Testing a 2-RDM bound against second-order perturbation theory: 8 electrons in 7 orbitals of 1,2-dioxetane with its C2–H7 and C2–H8 bonds stretched to 1.25 Å

1,2-dioxetane (C₂H₄O₂, SMILES C1COO1, with its heavy atoms numbered from the left), with its C2–H7 and C2–H8 bonds stretched from 1.09 to 1.25 Å. Bond lengths in Å: C1–C2 1.52. We keep 8 electrons in 7 localized RHF/6-31G orbitals, and freeze the other 24. Filled in the mean field: 1 = σ(C1–C2), 2 = σ(C2–H7), 3 = σ(C2–H8), 4 = p(O3). Empty: 5 = σ*(C1–C2), 6 = σ*(C2–H7), 7 = σ*(C2–H8).

H = Σ h_pq E_pq + ½ Σ (pq|rs)(E_pq E_rs − δ_qr E_ps), where E_pq = a_p†a_q + b_p†b_q, and a and b annihilate up and down electrons. Our bounds are for this finite model, defined by these rounded integrals, with h_pq = h_qp, (pq|rs) = (qp|rs) = (rs|pq) and all others zero. Repulsion integrals under 15 were replaced by their mean field. All energies are in millihartree.
h11 = −3618, h22 = −3360, h33 = −3360, h44 = −3026, h55 = −2679, h66 = −2690, h77 = −2690, h12 = −115, h13 = −115, h15 = 402, h16 = −16, h17 = −16, h23 = −138, h24 = −56, h25 = 27, h26 = −453, h27 = −22, h34 = 56, h35 = 27, h36 = −22, h37 = −453, h46 = 5, h47 = −5, h56 = −36, h57 = −36, h67 = 73
(11|11) = 700, (11|22) = 389, (11|33) = 389, (11|44) = 296, (11|55) = 629, (11|66) = 396, (11|77) = 396, (22|22) = 642, (22|33) = 382, (22|44) = 274, (22|55) = 393, (22|66) = 604, (22|77) = 387, (33|33) = 642, (33|44) = 274, (33|55) = 393, (33|66) = 387, (33|77) = 604, (44|44) = 792, (44|55) = 293, (44|66) = 280, (44|77) = 280, (55|55) = 614, (55|66) = 400, (55|77) = 400, (66|66) = 613, (66|77) = 392, (77|77) = 613
(12|12) = 16, (13|13) = 16, (15|15) = 155, (16|16) = 18, (17|17) = 18, (23|23) = 17, (25|25) = 20, (26|26) = 161, (27|27) = 19, (35|35) = 20, (36|36) = 19, (37|37) = 161, (56|56) = 20, (57|57) = 20, (67|67) = 20
(11|25) = −32, (11|26) = 101, (11|27) = −19, (11|35) = −32, (11|36) = −19, (11|37) = 101, (11|67) = −32, (22|12) = 21, (22|15) = −92, (22|16) = 26, (22|17) = −18, (22|23) = 19, (22|35) = 18, (22|36) = 30, (22|37) = 96, (22|46) = 24, (22|57) = 29, (33|13) = 21, (33|15) = −92, (33|16) = −18, (33|17) = 26, (33|23) = 19, (33|25) = 18, (33|26) = 96, (33|27) = 30, (33|47) = −24, (33|56) = 29, (44|15) = −31, (44|26) = 44, (44|37) = 44, (44|46) = −53, (44|47) = 53, (44|67) = −20, (55|25) = −23, (55|26) = 105, (55|35) = −23, (55|37) = 105, (55|67) = −26, (66|15) = −98, (66|16) = 19, (66|36) = 24, (66|37) = 102, (66|46) = 25, (66|57) = 24, (77|15) = −98, (77|17) = 19, (77|26) = 102, (77|27) = 24, (77|47) = −25, (77|56) = 24
(12|16) = 15, (12|25) = −15, (13|17) = 15, (13|35) = −15, (15|26) = −43, (15|37) = −43, (16|56) = −17, (17|57) = −17, (23|27) = 15, (23|36) = 15, (25|56) = 17, (26|37) = 45, (27|67) = 17, (35|57) = 17, (36|67) = 17

To see why a bound on the energy E of the lowest singlet is loose, we weaken the correlation. Let F = Σ ε_p n_p, where ε is the diagonal of the Fock matrix, and replace H by F + λ(H − F). Does the bound get the energy right to second order in λ, and which conditions make it do so? The variational 2-RDM (two-electron reduced density matrix) lower bound, or bootstrap, is a semidefinite program. Its unknowns are the one- and two-body moments (expectation values), and it minimizes ⟨H⟩ under conditions that the true state meets. The moments that it finds, the minimizer, need not be those of any state. They can be taken real, and averaged over spin rotations. We start with the sum rules ⟨N⟩ = 8, ⟨E_pq N⟩ = 8⟨E_pq⟩ and ⟨S²⟩ = 0, and with ⟨O†O⟩ ≥ 0 for every O that removes two electrons (the P condition), adds two (Q) or moves one (G). At each step we try further conditions, shortlist them by their results, and from that list keep the cheapest that gains at least nine tenths as much as the best, as λ → 0 when we aim at weak coupling and otherwise at λ = 1. But if we aim at weak coupling and some get the second order right, we keep the cheapest of those.

For orbital 1, say, α1 = a1†a1, β1 = b1†b1, α1′ = 1 − α1, n1 = E11, m1 = 2 − n1, S1 is its spin, and z1 and d1 project on zero and double occupation. A configuration lists the number of electrons in each orbital. The upper bound comes from a trial state, here the lowest singlet eigenvector, at −16093.843. Its main configurations, with their weights rounded down, are 2222000 96.2%, 2022020 1.2%, 2202002 1.2%, 0222200 0.66%, 2112011 0.14%, 1122110 0.11%. Numbers are computed in floating point unless they are called proved. Proved bounds are rounded outwards. Unproved energies and gains can be off by 1 in their last digit, as we round them so that they add up. Working uses the printed numbers, an expectation value given without working uses the unrounded moments, and a 0 may be a small number rounded.

The ε_p = h_pp + Σ_i [2(pp|ii) − (pi|pi)], summed over filled i, are −802, −661, −661, −546, 542, 446 and 446. The mean-field determinant has ⟨H⟩ = −16034.
Second-order perturbation theory lowers the energy by λ² times the sum over excitations of a squared matrix element divided by the rise in F. That is 161²/2214 ≈ 11.71 for 22→66, 161²/2214 ≈ 11.71 for 33→77, 155²/2688 ≈ 8.94 for 11→55, 4·45²/2214 ≈ 3.66 for 23→67, 4·43²/2451 ≈ 3.02 for 12→56, 4·43²/2451 ≈ 3.02 for 13→57, 20²/2406 ≈ 0.17 for 22→55, 20²/2406 ≈ 0.17 for 33→55 and 0.60 for the rest, which add up to 43.00.

At λ = 1, ½ and ¼, the lowest singlet's energy less the determinant's, divided by λ², is −59.843, −49.487 and −45.917. The gaps that P, Q and G leave, divided by λ², are 3.860, 1.738 and 1.225. Their limit as λ → 0 comes from another semidefinite program, for the first- and second-order changes in the moments, and is 0.914. It isn't zero, so P, Q and G get even the second-order energy wrong.

Step 1. We aim at weak coupling, and look at λ = ¼, with the lowest eigenvector there as the trial state. We show a few of the moments, rounded, in units of 10⁻⁶. We mostly pick ones that differ a lot from the trial state's, or that a test below depends on.
moment | meaning | trial state | minimizer
m2m3 | holes in σ(C2–H7) times holes in σ(C2–H8) | 106 | 366
m2n6 | holes in σ(C2–H7) times electrons in σ*(C2–H7) | 1762 | 1888
n5n6 | electrons in σ*(C1–C2) times electrons in σ*(C2–H7) | 79 | 305
n6n7 | electrons in σ*(C2–H7) times electrons in σ*(C2–H8) | 106 | 365
E32² | a pair from σ(C2–H7) to σ(C2–H8) | 177 | 374
E63² | a pair from σ(C2–H8) to σ*(C2–H7) | −4248 | −8565
E72² | a pair from σ(C2–H7) to σ*(C2–H8) | −4248 | −8565
Against the trial state, the minimizer changes the terms of H that move no electrons by +0.086. Among the others, it saves most on moving a pair from σ(C2–H7) to σ*(C2–H8) (−0.021), then a pair from σ(C2–H8) to σ*(C2–H7) (−0.021), then a pair from σ(C2–H7) to σ*(C1–C2) (−0.019).
With K = n5 + n6 + n7 electrons excited, ⟨K(K − 1)⟩/⟨K⟩ would be 1 for double excitations alone. It is 1.00 in the trial state and 1.56 in the minimizer, whose excitations come in larger bunches.

To leading order, a double excitation's probability is the square of its amplitude, the moment that moves two electrons from given filled to given empty spin orbitals. So the sum of those squares, divided by half the number of excited electrons, should be at most 1 to that order. It is 0.999 in the trial state and 1.035 in the minimizer, which gets more amplitude than it pays for in excited electrons.

To find the numbered tests, we scan thousands of simple inequalities at the minimizer, and pick a few that it breaks, favouring short ones with a large estimated gain.

Erdahl's T2 condition is ⟨O†O + OO†⟩ ≥ 0 for any sum O of products of a creator followed by two annihilators. The three-body terms cancel. T2′ extends T2 by letting each of its two squares add its own single annihilators, on any of the same orbitals, to O.
(1) This tests the amplitude for moving a pair from σ(C2–H7) to σ(C2–H8) with the T2′ operators u = E63a6, v = a2E23 and w = E32a2, writing (u,v) for ⟨u†v + vu†⟩.
(u,u) = ⟨n6 − d6 − 2 S3·S6⟩ = 1019 − 434 − 2(−9) = 603
(v,v) = ⟨m2 − z2 − 2 S2·S3⟩ = 1019 − 436 − 2(10) = 563
(w,w) = ⟨½ m3 + z2 − ½ m2m3⟩ = ½(1019) + 436 − ½(366) = 762.5
(u,v) = ⟨−¼ m2n6 + S2·S6⟩ = −¼(1888) + (−112) = −584
(u,w) = 0
(v,w) = ⟨½ E32²⟩ = ½(374) = 187
For O = 4u + 4v − w, (O,O) = 16(603) + 16(563) + 762.5 + 32(−584) − 8(0) − 8(187) = −765.5, which is impossible. The trial state gives 421.

T1 is like T2, but for products of three annihilators. Braces limit O to some orbitals. Three sets in braces give the orbitals for each of O's three factors. Doublet or quartet limits O to that spin. Three-positivity is ⟨O†O⟩ ≥ 0 for every O with terms of degree one and three, with the three-body moments as new unknowns.
A condition's cost is its number of Lagrange multipliers: one for an equation or inequality, and r(r + 1)/2 for each spin block with r rows, which makes 3724 for P, Q and G.
Several candidates are chosen in advance, with each factor on all the filled or all the empty orbitals. They include two blocks of T2′ that we already expect, together, to get the second order right. To search for good orbitals for another condition, we estimate the gains of many choices at the λ that we look at, solve with up to three of the most promising, and list the best at that λ. Other candidates may just take the orbitals of a numbered test. In all we solve with 20 conditions, and list 12.
condition | cost | gap/λ² at 1 | at ½ | at ¼ | as λ → 0
(1) for every choice of orbitals | 210 | 3.850 | 1.467 | 0.849 | 0.561
quartet T2 on {1,2,3,5,6,7}†{2,6,7}{3,6,7} | 666 | 2.399 | 0.962 | 0.678 | 0.536
T1 on {1,2,3,4}{5,6,7}{5,6,7} | 744 | 2.600 | 0.652 | 0.219 | 0.036
T1 on {1,2,3,5,7} | 875 | 2.195 | 0.715 | 0.383 | 0.238
T2′ on {2,3,6,7}†{2,3}{6,7} | 956 | 3.343 | 1.299 | 0.813 | 0.538
three-positivity on {2,3,6} | 1094 | 3.470 | 1.398 | 0.875 | 0.581
T2 on {5,6,7}†{1,2,3,4}{1,2,3,4} | 1347 | 3.860 | 1.738 | 1.225 | 0.914
T2′ on {1,2,3,4}†{5,6,7}{5,6,7} | 1353 | 3.519 | 1.088 | 0.455 | 0.019
T2′ on {5,6,7}†{1,2,3,4}{1,2,3,4} | 2124 | 3.627 | 1.183 | 0.504 | 0.087
T2′ on {1,2,3,4}†{5,6,7}{5,6,7} plus T2′ on {5,6,7}†{1,2,3,4}{1,2,3,4} | 3477 | 3.494 | 1.075 | 0.440 | 0.000
T2 on {1,2,3,4}†{1,2,3,4}{5,6,7} | 5832 | 2.389 | 0.620 | 0.338 | 0.181
doublet T1 | 6328 | 0.905 | 0.274 | 0.113 | 0.034
The cheapest that gets the second order right, to these digits, is T2′ on {1,2,3,4}†{5,6,7}{5,6,7} plus T2′ on {5,6,7}†{1,2,3,4}{1,2,3,4}. We keep T2′ on {1,2,3,4}†{5,6,7}{5,6,7} plus T2′ on {5,6,7}†{1,2,3,4}{1,2,3,4}.

Step 2. We aim at full strength, and look at λ = 1. The unit is now 10⁻⁴.
moment | meaning | trial state | minimizer
m1m3 | holes in σ(C1–C2) times holes in σ(C2–H8) | 19 | 143
m2m3 | holes in σ(C2–H7) times holes in σ(C2–H8) | 28 | 169
m2n7 | holes in σ(C2–H7) times electrons in σ*(C2–H8) | 31 | 172
n6n7 | electrons in σ*(C2–H7) times electrons in σ*(C2–H8) | 25 | 165
E51² | a pair from σ(C1–C2) to σ*(C1–C2) | −1652 | −1776
Against the trial state, the minimizer changes the terms of H that move no electrons by +6.71. Among the others, it saves most on moving a pair from σ(C1–C2) to σ*(C1–C2) (−1.92), then a pair from σ(C2–H7) to σ*(C2–H7) (−1.90), then a pair from σ(C2–H8) to σ*(C2–H8) (−1.90).
⟨K(K − 1)⟩/⟨K⟩ is 2.00, against 1.06 in the trial state.

(2) This tests the amplitude for moving an electron from σ(C2–H7) to σ*(C1–C2) with the T2 operators u = b3†a1a5, v = b3†a2a6 and w = b3†a1a2.
(u,u) = ⟨α1β3′α5 + α1′β3α5′⟩ = ⟨½ m1 − ¼ m1m3 − ¼ m1n5 + ¼ m3n5 + ⅓ S1·S3 + ⅓ S1·S5 + ⅓ S3·S5⟩ = 3
(v,v) = ⟨α2β3′α6 + α2′β3α6′⟩ = ⟨½ m2 − ¼ m2m3 − ¼ m2n6 + ¼ m3n6 + ⅓ S2·S3 + ⅓ S2·S6 + ⅓ S3·S6⟩ = 3
(w,w) = ⟨α1α2β3′ + α1′α2′β3⟩ = ⟨½ m3 + ¼ m1m2 − ¼ m1m3 − ¼ m2m3 + ⅓ S1·S2 + ⅓ S1·S3 + ⅓ S2·S3⟩ = 127
(u,v) = ⟨a2†a6†a5a1⟩ = ⟨⅙ E21E65 − ⅙ E61E25⟩ = 1
(u,w) = ⟨−a5†a2α1′ + a5†a2β3′⟩ = ⟨−⅙ E52m1 + ⅓ E52m3 − ⅙ E51E12 − ⅙ E53E32⟩ = 36
(v,w) = ⟨a6†a1α2′ − a6†a1β3′⟩ = ⟨⅙ E61m2 − ⅓ E61m3 + ⅙ E62E21 + ⅙ E63E31⟩ = 33
For O = 3u + 3v − w, (O,O) = 9(3) + 9(3) + 127 + 18(1) − 6(36) − 6(33) = −215, which is impossible. The trial state gives 154.

(3) This tests the amplitude for moving an electron from σ(C2–H7) to σ*(C1–C2) with the T1 operators u = a1a5b7, v = a2a6b7 and w = a1a2b7.
(u,u) = ⟨α1α5β7 + α1′α5′β7′⟩ = ⟨½ m1 − ¼ m1n5 − ¼ m1n7 + ¼ n5n7 + ⅓ S1·S5 − ⅓ S1·S7 − ⅓ S5·S7⟩ = 2
(v,v) = ⟨α2α6β7 + α2′α6′β7′⟩ = ⟨½ m2 − ¼ m2n6 − ¼ m2n7 + ¼ n6n7 + ⅓ S2·S6 − ⅓ S2·S7 − ⅓ S6·S7⟩ = 2
(w,w) = ⟨α1α2β7 + α1′α2′β7′⟩ = ⟨½ n7 + ¼ m1m2 − ¼ m1n7 − ¼ m2n7 + ⅓ S1·S2 − ⅓ S1·S7 − ⅓ S2·S7⟩ = 128
(u,v) = ⟨a2†a6†a5a1⟩ = ⟨⅙ E21E65 − ⅙ E61E25⟩ = 1
(u,w) = ⟨−a5†a2α1′ + a5†a2β7⟩ = ⟨−⅙ E52m1 + ⅓ E52n7 − ⅙ E51E12 + ⅙ E72E57⟩ = 35
(v,w) = ⟨a6†a1α2′ − a6†a1β7⟩ = ⟨⅙ E61m2 − ⅓ E61n7 + ⅙ E62E21 − ⅙ E71E67⟩ = 33
For O = 3u + 3v − w, (O,O) = 9(2) + 9(2) + 128 + 18(1) − 6(35) − 6(33) = −226, which is impossible. The trial state gives 131.

We can ask that a few orbitals have a positive reduced density matrix, with only the electron numbers and spins that the other orbitals can complete. Its higher moments are new unknowns, shared with any other condition on those orbitals.
We solve with 9 conditions, and list 7.
condition | cost | gap/λ² at 1 | at ½ | at ¼ | as λ → 0
(3) with any coefficients | 6 | 3.302 | 1.013 | 0.414 | 0.000
T2 on {3}†{1,2}{2,5,6} | 81 | 3.220 | 0.992 | 0.407 | 0.000
T1 on {1,2,3,4}{5,6,7}{5,6,7} | 744 | 2.556 | 0.636 | 0.216 | 0.000
quartet T2 on {1,2,3,5,7} | 1275 | 1.819 | 0.504 | 0.203 | 0.000
density matrices of {1,2,3,5} and {2,3,6,7} | 1804 | 1.179 | 0.208 | 0.052 | 0.000
T1 on {5,6,7}{1,2,3,5,7}{1,2,3,6,7} | 2143 | 0.918 | 0.242 | 0.096 | 0.000
T2 on {5,6,7}†{1,2,3,4}{5,6,7} | 3294 | 2.229 | 0.520 | 0.218 | 0.000
We keep T1 on {5,6,7}{1,2,3,5,7}{1,2,3,6,7}.

In one more step we find no promising test that differs much from the earlier ones. We solve with 9 conditions, but the one that we would keep narrows the gap at λ = 1 by only 6%. We stop without it.

At λ = 1 the gap is now 0.918, and the error in the second-order energy has gone from 0.914 to 0.000. Leaving out each addition in turn would lose 0.116 and 2.576 at λ = 1. For comparison, P, Q and G would leave 0.885 with all of T1 at a cost of 6958, or 0.060 with all of T2′ at a cost of 74781.

For the conditions that we kept, the Lagrange multipliers write H as a constant plus terms with nonnegative expectation values (a sum-of-squares certificate, too long to print). Rounding them and the trial state, checking in exact arithmetic and rounding the result outwards proves −16094.762 ≤ E ≤ −16093.843.
Evaluating the certificate in the trial state shows where the remaining gap is, rounded so as to add up: 0.028 in P, 0.030 in Q, 0.264 in G, 0.057 in T2′ on {1,2,3,4}†{5,6,7}{5,6,7} plus T2′ on {5,6,7}†{1,2,3,4}{1,2,3,4} and 0.539 in T1 on {5,6,7}{1,2,3,5,7}{1,2,3,6,7}.